Quantum Max Cut on a graph with 14 vertices and 22 edges

On 14 qubits, hᵢⱼ = (1 − SWAPᵢⱼ)/2 projects on a singlet. Bound the top eigenvalue λ of Σ hᵢⱼ over the 22 edges 1–2, 1–7, 2–3, 2–7, 2–13, 3–4, 4–5, 5–6, 5–7, 5–13, 6–7, 7–8, 7–9, 7–12, 7–14, 8–9, 9–10, 9–13, 10–11, 11–12, 12–13, 12–14.

Bounds are rounded outwards (lower ones down, upper ones up). Percentages come from the printed bounds, and the share of λ that the matching achieves is rounded down.

Any state's score bounds λ from below. A maximum cut, {1,3,5,6,8,10,12,13,14} | {2,4,7,9,11}, misses 2–7, 5–6, 5–13, 7–9, 12–13, 12–14, and scores 16/2 as a product state. Singlets on the matching 1–2, 3–4, 5–6, 7–14, 8–9, 10–11, 12–13 leave 1/4 on the other edges, and score 7 + 15/4 = 10.75.

From above, a star of d edges has Σh ≤ (d+1)/2, so the positive parts of 2⟨h⟩ − 1 form a fractional matching. Its dual, yᵢ + yⱼ ≥ 1 with y = 1 on {2,4,5,7,9,10,12} (0 elsewhere), gives λ ≤ (22 + 7)/2 = 14.5.

Squares of Hermitian operators are nonnegative, and expand by h² = h and {hᵢⱼ, hᵢₖ} = (hᵢⱼ + hᵢₖ − hⱼₖ)/2. Images are under the 8 symmetries generated by (8 14)(9 12)(10 11), (1 6)(2 5)(3 4) and (1 8)(2 9)(3 10)(4 11)(5 12)(6 14).
  (7 − 2(h₁,₂ + h₂,₇) − 4h₂,₃ − 3h₂,₁₃)² = 49 − 15(h₁,₂ + h₂,₇) − 26h₂,₃ − 21h₂,₁₃ − 4(h₁,₃ + h₃,₇) − 2h₁,₇ − 3(h₁,₁₃ + h₇,₁₃) − 6h₃,₁₃, weight 6, 4 images
  (3 − 2(h₂,₃ + h₃,₄))² = 9 − 6(h₂,₃ + h₃,₄) − 2h₂,₄, weight 25, 4 images
  (5 − 2(h₁,₇ + h₆,₇ + h₇,₈ + h₇,₁₄))² = 25 − 10(h₁,₇ + h₆,₇ + h₇,₈ + h₇,₁₄) − 2(h₁,₆ + h₁,₈ + h₁,₁₄ + h₆,₈ + h₆,₁₄ + h₈,₁₄), weight 8
  (5 − 2(h₂,₁₃ + h₅,₁₃ + h₉,₁₃ + h₁₂,₁₃))² = 25 − 10(h₂,₁₃ + h₅,₁₃ + h₉,₁₃ + h₁₂,₁₃) − 2(h₂,₅ + h₂,₉ + h₂,₁₂ + h₅,₉ + h₅,₁₂ + h₉,₁₂), weight 18
  (3 − 2(h₁,₂ + h₁,₇ + h₂,₇))² = 9 − 6(h₁,₂ + h₁,₇ + h₂,₇), weight 36, 4 images
The weighted sum is ≥ 0, with constant 4×6×49 + 4×25×9 + 8×25 + 18×25 + 4×36×9 = 4022. Dropping non-edges, each coefficient of −h should reach 306:
  1–2, 5–6, 8–9, 12–14: 6×15 + 36×6 = 306
  1–7, 6–7, 7–8, 7–14: 6×2 + 8×10 + 36×6 = 308
  2–3, 4–5, 9–10, 11–12: 6×26 + 25×6 = 306
  2–7, 5–7, 7–9, 7–12: 6×15 + 36×6 = 306
  2–13, 5–13, 9–13, 12–13: 6×21 + 18×10 = 306
  3–4, 10–11: 2×25×6 = 300, short by 6 each
Since h ≤ 1, λ ≤ (4022 + 12)/306 < 13.1831.

Diagonalization certifies 11.6032 ≤ λ ≤ 11.6033. Measured from the lower end, the stars are 25% off and these squares 14%. At level k of a hierarchy, a semidefinite program finds the best sum of squares of degree-k polynomials in Paulis or swaps:
  Pauli level 1 (22 moments): λ ≤ 16.0677, 38% off
  swap level 1 (493 moments, 0.2 s): λ ≤ 12.1683, 4.9% off
  Pauli level 2 (493 moments, 0.5 s): λ ≤ 11.8766, 2.4% off
  swap level 1 plus products of two edges (1924 moments, 7 s): λ ≤ 11.6149, 0.10% off

Uncertified ⟨h⟩ at swap level 1 (in brackets, the top eigenstate), for one edge of each symmetry class: 0.67 (0.78) on 1–2, 0.52 (0.55) on 1–7, 0.60 (0.45) on 2–3, 0.31 (0.14) on 2–7, 0.56 (0.55) on 2–13, 0.78 (0.89) on 3–4.

Total spin 7 scores 0. For each lower total spin S, the top eigenvalue, and its bound from swap level 1 with ⟨hS²⟩ = S(S+1)⟨h⟩ imposed:
  S = 6, irrep [13,1], dimension 14 − 1 = 13: x/2 ≈ 4.627, where x⁴ − 19x³ + 116x² − 257x + 168 = 0; bound 4.627
  S = 5, irrep [12,2], dimension 91 − 14 = 77: 7.318; bound 7.380
  S = 4, irrep [11,3], dimension 364 − 91 = 273: 8.866; bound 9.331
  S = 3, irrep [10,4], dimension 1001 − 364 = 637: 10.350; bound 10.893
  S = 2, irrep [9,5], dimension 2002 − 1001 = 1001: 11.177; bound 11.832
  S = 1, irrep [8,6], dimension 3003 − 2002 = 1001: 11.448; bound 12.159
  S = 0, irrep [7,7], dimension 3432 − 3003 = 429: 11.603; bound 11.986
Only S = 0, 1 and 2 have bounds reaching λ.

By the printed squares alone, the matching achieves 10.75/13.1831 ≥ 81.5% of λ.